First stop band for sound in a laminate of five layers

Longitudinal waves cross an infinite laminate of period 1, obeying −(p u′)′ = λ w u with λ = (2πν)². Its layers have thicknesses d = 0.2, 0.3, 0.25, 0.2 and 0.05, moduli p = 2, 20, 5, 4 and 20, and densities w = 3, 12, 3, 5 and 5. Bound the frequencies ν₁ and ν₂ at the edges of the first gap.

Bounds are rounded outwards (lower ones down, upper ones up). Percentages come from the printed numbers, and those after “at least” are rounded down.

The edges are the two lowest antiperiodic eigenvalues λⱼ = 1/xⱼ, and by Hadamard's theorem the period's transfer matrix has (2 + tr T)/4 = Π(1 − λxⱼ). A layer with r = d/p, m = wd and φ² = λrm multiplies (u, pu′) by [[cos φ, r sin φ/φ], [−λm sin φ/φ, cos φ]]. The running product T is a power series with exact rational coefficients, shown here cut short and rounded:

through layer | r | m | T₁₁ | T₁₂ | T₂₁ | T₂₂
1 | 0.1 | 0.6 | 1 − 0.03λ + 0.00015λ² | 0.1 − 0.001λ | −0.6λ + 0.006λ² | 1 − 0.03λ + 0.00015λ²
2 | 0.015 | 3.6 | 1 − 0.066λ + 0.0012525λ² | 0.115 − 0.004285λ | −4.2λ + 0.1626λ² | 1 − 0.417λ + 0.0079215λ²
3 | 0.05 | 0.75 | 1 − 0.29475λ + 0.011991λ² | 0.165 − 0.027604λ | −4.95λ + 0.29554λ² | 1 − 0.522λ + 0.019552λ²
4 | 0.05 | 1 | 1 − 0.56725λ + 0.036303λ² | 0.215 − 0.058245λ | −5.95λ + 0.72237λ² | 1 − 0.712λ + 0.061685λ²
5 | 0.0025 | 0.25 | 1 − 0.58244λ + 0.038288λ² | 0.2175 − 0.060093λ | −6.2λ + 0.86607λ² | 1 − 0.76606λ + 0.076474λ²

The full, unrounded product has
(2 + tr T)/4 ≈ 1 − 0.337125 λ + 0.02869055 λ² − 0.0008596151 λ³ + 1.337569×10⁻⁵ λ⁴ − 1.282836×10⁻⁷ λ⁵ + …

The xⱼ are the Green's operator's eigenvalues, all positive, and Newton's identities give its traces sₙ = Σ xⱼⁿ:
s₁ = Σr Σm/4 = 0.2175×6.2/4 = 0.337125
s₂ ≈ 0.337125 s₁ − 0.02869055 × 2 ≈ 0.05627217
s₃ ≈ 0.337125 s₂ − 0.02869055 s₁ + 0.0008596151 × 3 ≈ 0.01187730
s₄ ≈ 0.337125 s₃ − 0.02869055 s₂ + 0.0008596151 s₁ − 1.337569×10⁻⁵ × 4 ≈ 0.002625950
s₅ ≈ 0.337125 s₄ − 0.02869055 s₃ + 0.0008596151 s₂ − 1.337569×10⁻⁵ s₁ + 1.282836×10⁻⁷ × 5 ≈ 0.0005890117

Since x₁ ≤ s₁, ν₁ ≥ 0.274 (Lyapunov, Krein). The ratio sₙ/sₙ₋₁ bounds x₁ from below, being a weighted mean of the xⱼ. Likewise the roots of (s₃ − xs₂)(s₅ − xs₄) = (s₄ − xs₃)² are Ritz values, and bound x₁ and x₂ from below. From these s₂ to s₅, x² − 0.292008x + 0.0149687 ≈ 0, so x₁ ≥ 0.22568 and x₂ ≥ 0.0663. Each leaves less of s₅ for the other: x₁⁵ + x₂⁵ ≤ s₅, with x₂ ≤ x₁, gives x₁ ≤ 0.22586 and x₂ ≤ 0.0815. The exact traces confirm all four. Without rounding, in terms of ν = 1/(2π√x), and ending at other traces, against a true gap of about 0.2617 (uncertified, from the roots of 2 + tr T):

last trace | ν₁ | ν₂ | share of the gap proved
1 | ≥ 0.274 | ≥ 0.387 | none
2 | [0.326, 0.390] | ≥ 0.388 | none
3 | [0.333, 0.347] | ≥ 0.432 | 32.5%
4 | [0.3345, 0.3370] | [0.479, 0.841] | 54.3%
5 | [0.33489, 0.33503] | [0.557, 0.618] | 84.8%
6 | [0.3349197, 0.3349252] | [0.5898, 0.5992] | 97.4%
7 | [0.3349210, 0.3349213] | [0.5956, 0.5970] | 99.6%
8 | [0.3349211, 0.3349212] | [0.59646, 0.59666] | 99.9%
9 | [0.3349211, 0.3349212] | [0.596585, 0.596613] | 99.99%

Nine traces take 17 ms and forbid 0.3349212 < ν < 0.596585, a band 56% as wide as its central frequency. By their upper bounds, the two edges supply at least 66% and 21% of s₁, and 96% and 3.0% of s₃. The travel time is Σ√(rm) ≈ 0.2449 + 0.2324 + 0.1936 + 0.2236 + 0.02500, so Bragg's condition gives ν ≈ 0.544, inside the gap.